A ring of 24 squares around 1/3 of a flux quantum

· · · A B · · ·
· · · C · · D ·
· E F G H I J K
L M ○ ○ ○ N · ·
O P Q ○ R S · ·
· T U V W X · ·

A flux f = 1/3 threads the hole ○, and the lettered unit squares are field-free, with Neumann walls. Bound the lowest eigenvalue λ₁ of the continuum magnetic Laplacian.

Bounds, including those on the difference between two levels, are rounded outwards (lower ones down, upper ones up). Gaps and that difference come from the printed bounds.

For an upper bound, let ψ have constant modulus, and let its phase change only across the strips from the hole to the outside: F, H, N and V of length 1; LM, QU, RS and RW of length 2; ACG and OPQ of length 3. They cross at right angles in Q and R, and add like resistors, to Σ1/length = 20/3, so λ₁ ≤ (2π/3)²/(24×20/3) ≤ 0.0275.

From below, split ψ into its means on the squares and a remainder, which costs at least π². That gives 1/λ₁ ≤ 1/a + 1/π², where a is the lowest level of the squares' graph Laplacian, with the phase 2π/3 on UV. Less 0.0151, that matrix has these Gaussian pivots:

square | neighbours | diagonal | pivot
A | B C | 1.9849 | 1.985
B | A | 0.9849 | 0.481
C | A G | 1.9849 | 0.954
D | J | 0.9849 | 0.985
E | F M | 1.9849 | 1.985
F | E G | 1.9849 | 1.481
G | C F H | 2.9849 | 1.261
H | G I | 1.9849 | 1.192
I | H J N | 2.9849 | 2.146
J | D I K | 2.9849 | 1.504
K | J | 0.9849 | 0.320
L | M O | 1.9849 | 1.985
M | E L P | 2.9849 | 1.606
N | I S | 1.9849 | 1.048
O | L P | 1.9849 | 1.319
P | M O Q T | 3.9849 | 2.023
Q | P U | 1.9849 | 1.491
R | S W | 1.9849 | 1.985
S | N R X | 2.9849 | 1.501
T | P U | 1.9849 | 1.317
U | Q T V | 2.9849 | 0.955
V | U W | 1.9849 | 0.937
W | R V X | 2.9849 | 1.305
X | S W | 1.9849 | 0.0013

All 24 are positive, so a > 0.0151 and λ₁ ≥ 0.0150. On Crouzeix–Raviart triangles of diameter h:

h | edges | Liu's bound | linear Ritz | gap/Ritz | time
1 | 165 | 0.0166 | 0.0212 | 22% | 20 ms
1/2 | 618 | 0.0177 | 0.0196 | 9.7% | 40 ms
1/4 | 2388 | 0.01821 | 0.01894 | 3.9% | 60 ms
1/8 | 9384 | 0.01842 | 0.01871 | 1.5% | 0.3 s

Given Liu's bound on a higher level, Lehmann–Goerisch with quartic elements encloses two.

f | graph bound | given | λ₁ | λ₂ | strips' bound
1/12 | 0.000969 | λ₃ ≥ 0.151 | 0.001185 to 0.001186 | 0.1151 to 0.1152 | π²/5760 ≤ 0.00172
1/6 | 0.00385 | λ₃ ≥ 0.161 | 0.004721 to 0.004723 | 0.1006 to 0.1007 | π²/1440 ≤ 0.00686
1/4 | 0.00861 | λ₃ ≥ 0.171 | 0.01054 to 0.01056 | 0.08487 to 0.08488 | π²/640 ≤ 0.0155
1/3 | 0.0150 | λ₃ ≥ 0.178 | 0.01855 to 0.01857 | 0.06928 to 0.06929 | π²/360 ≤ 0.0275
5/12 | 0.0231 | λ₃ ≥ 0.183 | 0.02854 to 0.02855 | 0.05457 to 0.05458 | 5π²/1152 ≤ 0.0429
1/2 | 0.0305 | λ₃ ≥ 0.184 | 0.03825 to 0.03826 | 0.04326 to 0.04327 | π²/160 ≤ 0.0617

At f = 1/2 they avoid crossing by 0.00500 to 0.00502, and the lower quartic state has these probabilities, in percent and uncertified:

  ·   ·   · 9.1 9.6   ·   ·   ·
  ·   ·   · 8.0   ·   · 8.3   ·
  · 3.3 4.9 6.7 6.9 6.8 7.9 8.5
1.8 2.0   ○   ○   ○ 4.8   ·   ·
1.3 1.0 0.4   ○ 1.9 2.8   ·   ·
  · 0.5 0.1 0.2 1.2 2.0   ·   ·